Choosing moments to bound the energy of a C₉H₉ cation with one pentagon in the Pariser–Parr–Pople model

The neutral parent is C₉H₉, with the SMILES [CH2]C1=CC(=C)C(=C)C1=C. Its nine carbons, numbered in that order, have one π orbital each, and the nine bonds are 1–2–3–4–5, 6–7, 8–9, 2–8, 4–6 and 6–8. The Hamiltonian is H = −t Σ hᵢⱼ + U Σ nᵢ↑nᵢ↓ + Σ Vᵢⱼ(nᵢ − 1)(nⱼ − 1), where hᵢⱼ = Σσ (c†ᵢσ cⱼσ + h.c.) hops along a bond. Here t = 2.4 eV and U = 11.13 eV. The geometry is idealized as flat, with bonds of 1.4 Å, regular rings and radial bonds from the rings. The last sum has each pair of atoms once. At r Å apart, Vᵢⱼ is the Mataga–Nishimoto form U/(1 + Ur/14.4) rounded to 0.01 eV, which at the shortest distances gives 5.35 eV at 1.40 Å, 4.05 eV at 2.265 Å and 3.80 eV at 2.495 Å.

E₀ is the lowest energy of this finite lattice model with eight π electrons. Which of eight families of constraints raise a lower bound on it most?

Bounds are rounded outwards (lower ones down, upper ones up), and in the table of candidates, shares between 1.5% and 2% are rounded down. Unless stated otherwise, gaps and percentages come from the printed numbers.

The Hückel levels are −5.647, −3.254, −2.785, −1.145, 0, 1.353, 1.770, 4.679 and 5.029 eV, so eight free electrons close a shell below a gap of 1.145 eV, at a total of −25.66 eV. With the interaction, the best determinant found, which breaks spin symmetry with |n↑ − n↓| up to 0.65, gives E₀ ≤ −15.764 eV, and a Lanczos vector of spin 0 over 15,876 determinants gives E₀ ≤ −17.734 eV. Their difference, 1.970 eV, serves as the correlation energy.

A ground state makes the matrix ⟨A†B⟩ positive semidefinite for A, B in any list of operators, and has ⟨A†(Σnᵢ − 8)⟩ = 0, so the least ⟨H⟩ under these conditions is a lower bound. The first list has 1, cᵢσ, nᵢ, nᵢ↑nᵢ↓, cᵢ↑cᵢ↓, the spins Sᵢ and their adjoints. Averaging over spin rotations and the symmetry (1↔5, 2↔4, 6↔8, 7↔9) leaves 146 unknown moments, and the bound is −26.182 eV. No state has the optimal moments found. They make atom 6 empty, single and double with probabilities p₀ = 0.019, p₁ = 0.981 and p₂ = 0.000, for which Cauchy–Schwarz limits √(⟨h₄₆⟩² + ⟨h₆₇⟩² + ⟨h₆₈⟩²) to √(8p₁)(√p₀ + √p₂) = 0.39, yet they have √(0.748² + 1.679² + 0.765²) = 1.99.

At atom 2 the equations of motion are
  [c₂↑, H] = −2.4c₁↑ − 2.4c₃↑ − 2.4c₈↑ + 11.13n₂↓c₂↑ + φc₂↑,
  [n₂↓c₂↑, H] = 11.13n₂↓c₂↑ + φn₂↓c₂↑ − 2.4(n₂↓c₁↑ − S⁻₂c₁↓ + c†₁↓c₂↑c₂↓) − 2.4(n₂↓c₃↑ − S⁻₂c₃↓ + c†₃↓c₂↑c₂↓) − 2.4(n₂↓c₈↑ − S⁻₂c₈↓ + c†₈↓c₂↑c₂↓),
where φ = 5.35(n₁ − 1) + 5.35(n₃ − 1) + 5.35(n₈ − 1) + 4.05(n₄ − 1) + … is the potential of the other atoms.
They suggest some of these eight candidates, each taken together with adjoints, spin-rotated images and i ↔ j:
- Hubbard operators: nᵢ↓cᵢ↑ on the 9 atoms
- bond hops: c†ᵢσ cⱼσ′ on the 9 bonds
- spin-dressed electrons: Sᶻᵢcⱼ↑ + S⁻ᵢcⱼ↓ on the 9 bonds
- charge-dressed electrons: nᵢcⱼ↑ on the 9 bonds
- electron triples: cᵢ↑cᵢ↓cⱼ↑ on the 9 bonds
- spin twists: Sᵢ×Sⱼ on the 9 bonds
- distant charge dressings: nᵢcₖ↑ on the 13 pairs i, k two bonds apart
- two-site density matrices: ρ ⪰ 0 on the 9 bonds

Each round tries every candidate left. The table gives the share of the remaining gap that it closes, and the best is kept. A row ends when its family is kept. Nothing tried in round 6 reaches 2%, so we stop there. Figures for sets whose bounds aren't printed use unrounded values.

candidate | round 1 | round 2 | round 3 | round 4 | round 5 | round 6
Hubbard operators | 63% | 26% | 28%
bond hops | 67%
spin-dressed electrons | 0% | 29%
charge-dressed electrons | 36% | 6% | 16% | 24%
electron triples | 0.2% | 17% | 10% | 8% | 0.1% | 0.1%
spin twists | 0% | <0.1% | 1% | 1% | 0.4% | 0.4%
distant charge dressings | 1% | 1% | 1.8% | 11% | 18%
two-site density matrices | 36% | 4% | 16% | 13% | 7% | 1.9%

round | added | moments | largest block | seconds for the kept set | E₀ ≥ | gap/correlation energy
1 | bond hops | 324 | 19 | 0.3 | −20.524 | 142%
2 | spin-dressed electrons | 442 | 19 | 0.5 | −19.717 | 101%
3 | Hubbard operators | 547 | 19 | 0.5 | −19.167 | 73%
4 | charge-dressed electrons | 821 | 28 | 1.7 | −18.819 | 55%
5 | distant charge dressings | 1320 | 41 | 5.1 | −18.629 | 45%

The spin-dressed electrons work together with the bond hops: they raise the bound by under 0.001 eV in round 1, but by 0.807 eV in round 2. Once the bond hops are in, the gain from Hubbard operators falls from 5.295 eV to 0.727 eV. Leaving one family out of the final set multiplies its gap by 1.02 (bond hops), 1.68 (spin-dressed electrons), 1.73 (Hubbard operators), 1.43 (charge-dressed electrons) and 1.21 (distant charge dressings).

Here are some uncertified moments of the optima found, beside the symmetry-averaged trial state's. Some spin correlations are left out.

moment | round 1 | round 2 | round 5 | trial state
⟨n₁⟩ | 0.830 | 0.815 | 0.826 | 0.775
⟨n₂⟩ | 0.945 | 0.937 | 0.926 | 0.931
⟨n₃⟩ | 0.864 | 0.847 | 0.844 | 0.739
⟨n₆⟩ | 0.940 | 0.960 | 0.962 | 1.019
⟨n₇⟩ | 0.852 | 0.864 | 0.864 | 0.906
⟨n₁↑n₁↓⟩ | 0.038 | 0.034 | 0.043 | 0.044
⟨n₂↑n₂↓⟩ | 0.129 | 0.129 | 0.151 | 0.162
⟨n₃↑n₃↓⟩ | 0.070 | 0.062 | 0.075 | 0.078
⟨n₆↑n₆↓⟩ | 0.125 | 0.135 | 0.157 | 0.178
⟨n₇↑n₇↓⟩ | 0.046 | 0.053 | 0.058 | 0.083
⟨h₁₂⟩ | 1.284 | 1.258 | 1.267 | 1.291
⟨h₂₃⟩ | 1.081 | 1.031 | 1.002 | 1.039
⟨h₂₈⟩ | 0.918 | 0.833 | 0.787 | 0.690
⟨h₆₇⟩ | 1.327 | 1.345 | 1.356 | 1.497
⟨h₆₈⟩ | 0.958 | 0.873 | 0.828 | 0.678
⟨S₁·S₂⟩ | – | −0.279 | −0.282 | −0.275
⟨S₂·S₃⟩ | – | −0.175 | −0.163 | −0.136
⟨S₂·S₈⟩ | – | −0.105 | −0.097 | −0.071
⟨S₆·S₇⟩ | – | −0.321 | −0.344 | −0.418

The mean occupations per one-electron orbital, each rounded on its own, are:

level | round 1 | round 2 | round 5 | trial state
−5.647 | 1.998 | 1.960 | 1.942 | 1.942
−3.254 | 1.996 | 1.940 | 1.881 | 1.876
−2.785 | 1.998 | 1.916 | 1.863 | 1.874
−1.145 | 1.418 | 1.445 | 1.448 | 1.710
0.000 | 0.476 | 0.411 | 0.519 | 0.195
1.353 | 0.003 | 0.123 | 0.169 | 0.182
1.770 | 0.009 | 0.109 | 0.106 | 0.126
4.679 | 0.001 | 0.048 | 0.035 | 0.041
5.029 | 0.102 | 0.050 | 0.037 | 0.055

With the multipliers checked in interval arithmetic, the families kept give −18.629 ≤ E₀ ≤ −17.734 eV. For the plain Hubbard model on the same graph, in units of t, here is the bracket with the first list and Hubbard operators, and the share of it that one more family closes.

model | Hubbard, U = 1t | Hubbard, U = 2t | Hubbard, U = 4t
E₀ ≤ | −9.048 | −7.765 | −6.044
E₀ ≥ | −9.231 | −8.269 | −7.061
bond hops | 0.2% | 1% | 3%
spin-dressed electrons | 59% | 54% | 51%
charge-dressed electrons | 27% | 19% | 16%
electron triples | 0% | 0% | 0%
spin twists | 0% | 0% | 0%
distant charge dressings | 19% | 12% | 9%
two-site density matrices | 4% | 5% | 12%